Local energies for Rydberg atoms with blockade on a graph of six sites and nine bonds

The bonds ⟨ij⟩ are 1–2, 1–3, 1–4, 2–5, 3–4, 3–6, 4–5, 4–6, 5–6. Each atom is 0 or 1 (excited, at energy δ), and bonded atoms are never both excited. Each allowed flip has amplitude −g. Enclose the lowest eigenvalue E₀ for
  (a) g = 1; δ = −3
  (b) g = 1 on sites 1, 4, 5 and 2 elsewhere; δ = 4 on sites 1, 2, 5 and −2 elsewhere
  (c) g = 3; δ = 2

Bounds are rounded outwards (lower ones down, upper ones up). Percentages come from the rounded numbers as printed.

(a) No off-diagonal element is positive, so by Perron–Frobenius some ground state is nonnegative and has every symmetry. Up to the site permutation (1 5)(3 6), the amplitudes (with their weights) are ψ₁ on 000000 (1), ψ₂ on 100000 (2), ψ₃ on 010000 (1), ψ₄ on 001000 (2), ψ₅ on 000100 (1), ψ₆ on 100010 (1), ψ₇ on 100001 (2), ψ₈ on 011000 (2), ψ₉ on 010100 (1). The weight w counts the configurations that share an amplitude. H is symmetric for the squared norm Σ wψ², and ⟨H⟩ = Σ wψ(Hψ)/Σ wψ². On the amplitudes, H acts as
  (Hψ)₁ = −2ψ₂ − ψ₃ − 2ψ₄ − ψ₅
  (Hψ)₂ = −ψ₁ − 3ψ₂ − ψ₆ − ψ₇
  (Hψ)₃ = −ψ₁ − 3ψ₃ − 2ψ₈ − ψ₉
  (Hψ)₄ = −ψ₁ − 3ψ₄ − ψ₇ − ψ₈
  (Hψ)₅ = −ψ₁ − 3ψ₅ − ψ₉
  (Hψ)₆ = −2ψ₂ − 6ψ₆
  (Hψ)₇ = −ψ₂ − ψ₄ − 6ψ₇
  (Hψ)₈ = −ψ₃ − ψ₄ − 6ψ₈
  (Hψ)₉ = −ψ₃ − ψ₅ − 6ψ₉
The row sums are −6, −6, −7, −6, −5, −8, −8, −8, −8, so E₀ ≥ −8 (Gershgorin).

For any positive ψ, the lowest level is a weighted average of the entry-by-entry ratios Hψ/ψ, as the overlap of ψ with that nonnegative ground state shows. So the least ratio is a lower bound (Barta), while ⟨H⟩ is an upper bound. ψ = (2, 2, 4, 2, 2, 3, 3, 4, 4) gives Hψ = (−14, −14, −26, −15, −12, −22, −22, −30, −30), with ratios of about −7, −7, −6.5, −7.5, −6, −7.33, −7.33, −7.5, −7.5. The least gives E₀ ≥ −15/2 = −7.5, and ⟨H⟩ = (−28 − 56 − 104 − 60 − 24 − 66 − 132 − 240 − 120)/(4 + 8 + 16 + 8 + 4 + 9 + 18 + 32 + 16) = −166/23 ≤ −7.2173.

ψ = (6, 7, 10, 7, 4, 11, 11, 13, 11) gives Hψ = (−42, −49, −73, −51, −29, −80, −80, −95, −80), with ratios of about −7, −7, −7.3, −7.29, −7.25, −7.27, −7.27, −7.31, −7.27. The least gives E₀ ≥ −95/13 ≥ −7.3077, and ⟨H⟩ = (−252 − 686 − 730 − 714 − 116 − 880 − 1760 − 2470 − 880)/(36 + 98 + 100 + 98 + 16 + 121 + 242 + 338 + 121) = −4244/585 ≤ −7.2547.

Hence −7.3077 ≤ E₀ ≤ −7.2547, a gap of 4.2% of the trial energy's depth below the best unsymmetrized configuration (at −6). Numerically (uncertified) E₀ ≈ −7.2595, so the lower bound has 91% of the slack.

(b) Now
  (Hψ)₁ = −2ψ₂ − 2ψ₃ − 4ψ₄ − ψ₅
  (Hψ)₂ = −ψ₁ + 4ψ₂ − ψ₆ − 2ψ₇
  (Hψ)₃ = −2ψ₁ + 4ψ₃ − 4ψ₈ − ψ₉
  (Hψ)₄ = −2ψ₁ − 2ψ₄ − ψ₇ − 2ψ₈
  (Hψ)₅ = −ψ₁ − 2ψ₅ − 2ψ₉
  (Hψ)₆ = −2ψ₂ + 8ψ₆
  (Hψ)₇ = −2ψ₂ − ψ₄ + 2ψ₇
  (Hψ)₈ = −2ψ₃ − 2ψ₄ + 2ψ₈
  (Hψ)₉ = −ψ₃ − 2ψ₅ + 2ψ₉
The row sums are −9, 0, −3, −7, −5, 6, −1, −2, −1, so E₀ ≥ −9.

ψ = (5, 1, 2, 5, 2, 1, 1, 2, 1) gives Hψ = (−28, −4, −11, −25, −11, 6, −5, −10, −4), with ratios −5.6, −4, −5.5, −5, −5.5, 6, −5, −5, −4. The least gives E₀ ≥ −28/5 = −5.6, and ⟨H⟩ = (−140 − 8 − 22 − 250 − 22 + 6 − 10 − 40 − 4)/(25 + 2 + 4 + 50 + 4 + 1 + 2 + 8 + 1) = −490/97 ≤ −5.0515.

ψ = (19, 4, 8, 17, 9, 1, 4, 7, 4) gives Hψ = (−101, −12, −38, −90, −45, 0, −17, −36, −18), with ratios of about −5.32, −3, −4.75, −5.29, −5, 0, −4.25, −5.14, −4.5. The least gives E₀ ≥ −101/19 ≥ −5.3158, and ⟨H⟩ = (−1919 − 96 − 304 − 3060 − 405 − 136 − 504 − 72)/(361 + 32 + 64 + 578 + 81 + 1 + 32 + 98 + 16) = −6496/1263 ≤ −5.1433.

Hence −5.3158 ≤ E₀ ≤ −5.1433, a gap of 5.5% of the trial energy's depth below the best unsymmetrized configuration (at −2). Numerically E₀ ≈ −5.1717, so the lower bound has 84% of the slack.

(c) Now
  (Hψ)₁ = −6ψ₂ − 3ψ₃ − 6ψ₄ − 3ψ₅
  (Hψ)₂ = −3ψ₁ + 2ψ₂ − 3ψ₆ − 3ψ₇
  (Hψ)₃ = −3ψ₁ + 2ψ₃ − 6ψ₈ − 3ψ₉
  (Hψ)₄ = −3ψ₁ + 2ψ₄ − 3ψ₇ − 3ψ₈
  (Hψ)₅ = −3ψ₁ + 2ψ₅ − 3ψ₉
  (Hψ)₆ = −6ψ₂ + 4ψ₆
  (Hψ)₇ = −3ψ₂ − 3ψ₄ + 4ψ₇
  (Hψ)₈ = −3ψ₃ − 3ψ₄ + 4ψ₈
  (Hψ)₉ = −3ψ₃ − 3ψ₅ + 4ψ₉
The row sums are −18, −7, −10, −7, −4, −2, −2, −2, −2, so E₀ ≥ −18.

ψ = (4, 2, 2, 2, 2, 1, 1, 1, 1) gives Hψ = (−36, −14, −17, −14, −11, −8, −8, −8, −8), with ratios −9, −7, −8.5, −7, −5.5, −8, −8, −8, −8. The least gives E₀ ≥ −9, and ⟨H⟩ = (−144 − 56 − 34 − 56 − 22 − 8 − 16 − 16 − 8)/(16 + 8 + 4 + 8 + 4 + 1 + 2 + 2 + 1) = −180/23 ≤ −7.8260.

ψ = (18, 8, 10, 8, 7, 4, 4, 5, 5) gives Hψ = (−147, −62, −79, −65, −55, −32, −32, −34, −31), with ratios of about −8.17, −7.75, −7.9, −8.125, −7.86, −8, −8, −6.8, −6.2. The least gives E₀ ≥ −49/6 ≥ −8.1667, and ⟨H⟩ = (−2646 − 992 − 790 − 1040 − 385 − 128 − 256 − 340 − 155)/(324 + 128 + 100 + 128 + 49 + 16 + 32 + 50 + 25) = −561/71 ≤ −7.9014.

Hence −8.1667 ≤ E₀ ≤ −7.9014, a gap of 3.4% of the trial energy's depth below the best unsymmetrized configuration (at 0). Numerically E₀ ≈ −7.9208, so the lower bound has 93% of the slack.